Proving the ground-state spin of a seven-site cluster with 10 bonds as the repulsion varies

The seven sites have one orbital each, and the 10 bonds are 1–2–3–4–5, 6–7, 1–5, 1–7, 2–7, 3–7 and 4–6. The Hamiltonian is H = −t Σ hᵢⱼ + Σ εᵢnᵢ + U Σ nᵢ↑nᵢ↓, where hᵢⱼ = Σσ (c†ᵢσ cⱼσ + h.c.) hops along a bond. Here t = 1, so energies are in units of t. The site energy εᵢ is −3 on site 7, and 0 elsewhere.

E(S) is the finite model's lowest energy with six electrons and total spin S. Which spin is lowest at each point of 1.5 ≤ U ≤ 6?

Lower bounds are rounded down, intervals where the spin is proved are rounded inwards, and those that contain a crossing outwards. Percentages come from the printed intervals.

The one-electron levels are −4.363, −1.456, −0.903, −0.459, 0.595, 1.650 and 1.935, so six free electrons close a shell below a gap of 0.444. Values on a grid prove nothing in between, but each E is a minimum of functions linear in U, and so is concave. It therefore lies above the chord through any two lower bounds, between their points, and below the straight line ⟨H(U)⟩ of any one trial state, whose slope is that state's number of doubly occupied sites. The lower bounds below come from verified Cholesky factorizations (the numbers of multiplets are 490 for S = 0 and 588 for S = 1; 1.6 s in all), and the lines from the lowest state at each point, rounded upwards.

U | E(0) ≥ | line above E(0) | E(1) ≥ | line above E(1) | other spins ≥
1.5 | −11.3361 | −13.1827 + 1.2311U | −11.1695 | −12.8042 + 1.0899U | −9.6956
2.5 | −10.2196 | −12.7245 + 1.002U | −10.1715 | −12.4342 + 0.9052U | −8.9431
3 | −9.7472 | −12.411 + 0.888U | −9.7422 | −12.1796 + 0.8126U | −8.6007
3.1 | −9.6595 | −12.3419 + 0.8654U | −9.6618 | −12.124 + 0.7943U | −8.5353
3.5 | −9.3314 | −12.0458 + 0.7756U | −9.3585 | −11.8888 + 0.723U | −8.2847
4 | −8.9709 | −11.6401 + 0.6674U | −9.0183 | −11.5736 + 0.6389U | −7.9972
5 | −8.4000 | −10.8241 + 0.4849U | −8.4549 | −10.9222 + 0.4935U | −7.5103
6 | −7.9791 | −10.1758 + 0.3662U | −8.0200 | −10.3104 + 0.3818U | −7.1332

The lines above E(1) from U = 5 and 6 meet at U ≈ 5.47717, at a height of −8.2192. The nearest rival chord, under E(0), is at −8.1992 there and clears both ends too, so S = 1 on that whole interval. Between U = 3 and 3.1, the chord under E(1) minus the line −12.411 + 0.888U above E(0) goes from 0.0048 to −0.0036, which gives S = 0 from 3 up to 3.057. Between U = 3.1 and 3, the chord under E(0) minus the line −12.124 + 0.7943U above E(1) goes from 0.00217 to −0.0061, which gives S = 1 from 3.1 down to 3.074. The points were chosen one at a time, each near the middle of a long stretch that was still open. Using every interval's chords and the lines from its two ends, they decide this much:

point added | proved | share of the range left open
1.5 and 6 | S = 0 on (1.5, 1.81); S = 1 on (5.89, 6) | 91%
4 | S = 0 on (1.5, 1.94); S = 1 on (3.85, 4.32) and (5.65, 6) | 72%
3 | S = 0 on (1.5, 2.09) and (2.93, 3.02); S = 1 on (3.66, 4.32) and (5.65, 6) | 62%
5 | S = 0 on (1.5, 2.09) and (2.93, 3.02); S = 1 on (3.66, 6) | 33%
2.5 | S = 0 on (1.5, 3.02); S = 1 on (3.66, 6) | 14%
3.5 | S = 0 on (1.5, 3.03); S = 1 on (3.26, 6) | 5.1%
3.1 | S = 0 on (1.5, 3.057); S = 1 on (3.074, 6) | 0.38%

The singlet and the triplet cross somewhere in 3.057 ≤ U ≤ 3.074. At U = 3.1 their lines' slopes are 0.8654 and 0.7943, so raising U favours the triplet.